Sturmian bounds for H₄³⁺ as a piece of the triangular lattice

Nuclei 1–4, each of charge 1, are fixed in the xy plane at (0,1), (1,0), (2,1) and (4,1), with x in units of 2 and y in units of 2√3. An electron in ℝ³, at distances r₁, …, r₄ from them, has H = −½Δ − 1/r₁ − 1/r₂ − 1/r₃ − 1/r₄ in atomic units. We enclose its ground energy E.

Bounds are rounded outwards (lower ones down, upper ones up), and the ratios Mv/v up for E's lower bound and down for its upper one. Gaps and percentages of −E come from the printed bounds.

The point group is Cs, and no two sites are equivalent. The table gives the distances Rᵢⱼ, the potential of the other charges Zⱼ, and ⟨H⟩ (rounded up) in each nucleus's own 1s orbital. Distances, overlaps and matrices are shown rounded, but used unrounded.
site | to 1 | to 2 | to 3 | to 4 | Σ Zⱼ/Rᵢⱼ | 1s energy
1 | 0 | 4 | 4 | 8 | 0.625 | −1.12
2 | 4 | 0 | 4 | 6.93 | 0.644 | −1.14
3 | 4 | 4 | 0 | 4 | 0.750 | −1.24
4 | 8 | 6.93 | 4 | 0 | 0.519 | −1.01
Site 3 gives E ≤ −1.24, and merging all 4 units of charge gives E ≥ −8.

In the inner product of −½Δ + k²/2, k/rᵢ = Σₙ Pᵢₙ/n, where Pᵢₙ projects on the n² Sturmians of shell n about site i (hydrogen orbitals, all with exponent k). So H ≥ −k²/2 exactly when K = Σ ZᵢPᵢₙ/n is at most k (Birman–Schwinger). Past shell N, replacing 1/n by 1/(N+1) raises K and gives a lower bound on E, while replacing it by 0 gives an upper bound. As Σₙ Pᵢₙ = 1, either leaves a finite matrix.

For N = 1, K ≤ 2 + ½Σ ZᵢPᵢ₁, and that sum's nonzero eigenvalues are those of Mᵢⱼ = S(Rᵢⱼ)Zⱼ, with the overlap S(R) = (1+kR)e^(−kR). For a positive v, the top one lies between the least and greatest (Mv)ᵢ/vᵢ (Collatz–Wielandt). At k = 2.55, S(4) = 0.00042 and the rest are under 0.0005. With v = 1 the greatest ratio is 1.002. So K ≤ 2 + 1.002/2 ≤ 2.55, and E ≥ −3.25125.
For the upper bound, K ≥ Σ ZᵢPᵢ₁. At k = 1.12, S(4) = 0.062, S(6.93) = 0.0037 and S(8) = 0.0013. Here are M and a v:
M | 1 | 2 | 3 | 4 | v | Mv/v
1 | 1 | 0.062 | 0.062 | 0.001 | 1 | 1.124
2 | 0.062 | 1 | 0.062 | 0.004 | 1 | 1.124
3 | 0.062 | 0.062 | 1 | 0.062 | 1 | 1.124
4 | 0.001 | 0.004 | 0.062 | 1 | 0 | –
So K reaches 1.124 ≥ 1.12, and E ≤ −0.6272.

More shells, with k tuned, give these bounds in interval arithmetic. Only functions invariant under Cs are needed, as the ground state is positive.
N | functions | tail 4/(N+1) | lower | upper | gap/(−E) | time
1 | 4 | 2 | −3.13 | −0.63 | 195% | 20 ms
2 | 16 | 4/3 | −2.01 | −0.77 | 97% | 20 ms
3 | 40 | 1 | −1.58 | −0.97 | 48% | 20 ms
4 | 80 | 4/5 | −1.41 | −1.11 | 23% | 30 ms
6 | 224 | 4/7 | −1.318 | −1.243 | 5.9% | 60 ms
8 | 480 | 4/9 | −1.300 | −1.268 | 2.5% | 0.2 s
12 | 1456 | 4/13 | −1.291 | −1.280 | 0.86% | 2.1 s
13 | 1820 | 2/7 | −1.2901 | −1.2815 | 0.67% | 3.4 s
From N = 8 to 13 the gap falls like N^−2.7. The upper bound passes site 3's −1.24 by N = 6. An uncertified Ritz calculation in 208 Gaussians gives −1.2867.

A cut only misprices the weight beyond it. Here, uncertified, are the N = 13 trial state's weights ⟨Pᵢₙ⟩ in percent, the Gaussians' ⟨1/rᵢ⟩ = −∂E/∂Zᵢ, and the same derivative of the N = 2 lower bound.
site | n=1 | 2 | 3 | 4 | 5 | 6 | 7 | n>7 | ⟨1/rᵢ⟩ | at N=2
1 | 8.7 | 9.6 | 18.8 | 26.6 | 17.5 | 6.6 | 3.9 | 8.3 | 0.345 | 1.02
2 | 11.6 | 11.0 | 19.0 | 25.3 | 16.0 | 5.7 | 3.4 | 8.0 | 0.375 | 1.02
3 | 56.2 | 19.7 | 9.8 | 7.3 | 3.1 | 1.0 | 1.0 | 1.9 | 0.770 | 1.16
4 | 0.9 | 2.1 | 8.4 | 21.3 | 27.2 | 17.2 | 7.6 | 15.3 | 0.220 | 0.752
So ⟨−½Δ⟩ ≈ −1.287 + 0.345 + 0.375 + 0.770 + 0.220 ≈ 0.42. Cutting only some sites from 8 shells to 2 drops the lower bound from −1.300 to −1.492 for {4} (15% of −E), −1.443 for {1} (11%), −1.438 for {2} (11%) and −1.375 for {3} (5.9%).

Changing the charge of {3}, at N = 8:
charge | E
0.25 | [−1.020, −0.975]
0.5 | [−1.091, −1.047]
0.75 | [−1.170, −1.132]
1 | [−1.300, −1.268]
1.25 | [−1.568, −1.502]
1.5 | [−1.94, −1.80]
E is concave in it, with slope −⟨1/r₃⟩. So the chords from 1 to 0.75 and 1.25 prove 0.39 ≤ ⟨1/r₃⟩ ≤ 1.20.